A renormalized lower bound for a spin-½ chain with XXX, YYZ, ZYY, XZ and ZX terms

Each site n ∈ ℤ has a spin ½, with Pauli matrices Xₙ, Yₙ, Zₙ, and

H = Σₙ [XₙXₙ₊₁Xₙ₊₂ − YₙYₙ₊₁Zₙ₊₂ − ZₙYₙ₊₁Yₙ₊₂ − 1.5 (XₙZₙ₊₁ + ZₙXₙ₊₁)].

Bound the ground-state energy per site, e, by consistent marginals that a matrix-product tensor compresses.

Bounds are rounded outwards (lower ones down, upper ones up). Gaps come from the printed numbers.

Take the matrix-product state with A(↑) = [[7, 2], [−2, 0]] and A(↓) = [[2, −4], [4, −2]]. On the entries 11, 12, 22 of a symmetric M, its transfer map M → ΣAMAᵀ is [[53, 12, 20], [−6, −24, 8], [20, −16, 4]], with leading eigenvalue 59.92. Contracting with the left and right fixed points [[0.731, 0.027], [0.027, 0.269]] and [[0.731, −0.027], [−0.027, 0.269]] (shown rounded) gives ⟨XₙXₙ₊₁Xₙ₊₂⟩ = −0.12687, ⟨YₙYₙ₊₁Zₙ₊₂⟩ = 0.42299, ⟨ZₙYₙ₊₁Yₙ₊₂⟩ = 0.42299, ⟨XₙZₙ₊₁⟩ = 0.56676 and ⟨ZₙXₙ₊₁⟩ = 0.56676, so e ≤ −2.6731. Bond dimension χ = 48 gives e ≤ −2.70940. The best product state found has −1.96065, which puts the correlation energy at about 0.74875. Gaps to −2.70940, in brackets below, are fractions of that.

Minimizing the energy over density matrices of a window whose left and right marginals agree gives e ≥ −3.343 on 3 sites (85%), −2.889 on 4 (24%), −2.788 on 5 (10%), −2.736 on 6 (3.6%) and −2.7146 on 7 (0.69%), the last in 3 s.

Beyond six sites, keep only ω = (1⊗W⊗1)ρ(1⊗W⊗1)ᵀ, of side 4χ², where W sends the inner spins to the product of their matrices: ↑↑ → [[45, 14], [−14, −4]], ↑↓ → [[22, −32], [−4, 8]], ↓↑ → [[22, 4], [32, 8]], ↓↓ → [[−12, 0], [0, −12]], and so on. If R and L multiply in one more spin's matrix on the right and on the left, the next length's ω′ ⪰ 0 has tr_right ω′ = (1⊗R)ω(1⊗R)ᵀ and tr_left ω′ = (L⊗1)ω(L⊗1)ᵀ. The true state meets all these conditions whatever the tensor, so each entry below is a lower bound on e. A column ends when it stalls, closes the gap or grows costly.

sites | side of ρ | the tensor above | a χ = 3 tensor with energy −2.697 | a χ = 4 tensor with energy −2.7040
8 | 256 | −2.7165 (0.95%), 0.3 s | −2.7149 (0.73%), 0.8 s | −2.7146 (0.69%), 3 s
12 | 4096 | −2.7147 (0.71%), 0.3 s | −2.7119 (0.33%), 1 s | −2.71032 (0.12%), 12 s
16 | 65536 | −2.7147 (0.71%), 0.5 s | −2.7119 (0.33%), 2 s | −2.71029 (0.12%), 27 s
24 | 2²⁴ | not run | not run | −2.71028 (0.12%), 54 s

Compression leaves a gap of 0.00088 at best in this table, 5.9 times smaller than the 0.00520 of seven full sites. A random χ = 2 tensor gives −2.721 (1.5%) on 12 sites. Altogether −2.71028 ≤ e ≤ −2.70940. The lower bound comes from the table's entry for 24 sites and χ = 4, and the upper from the state with χ = 48, by separate certificates that are not printed.

uncertified mean | optimum on 24 sites, χ = 4 | a trial state of large χ
XₙXₙ₊₁Xₙ₊₂ | −0.1782 | −0.1769
YₙYₙ₊₁Zₙ₊₂ | 0.4150 | 0.4146
ZₙYₙ₊₁Yₙ₊₂ | 0.4150 | 0.4146
XₙZₙ₊₁ | 0.5674 | 0.5678
ZₙXₙ₊₁ | 0.5674 | 0.5678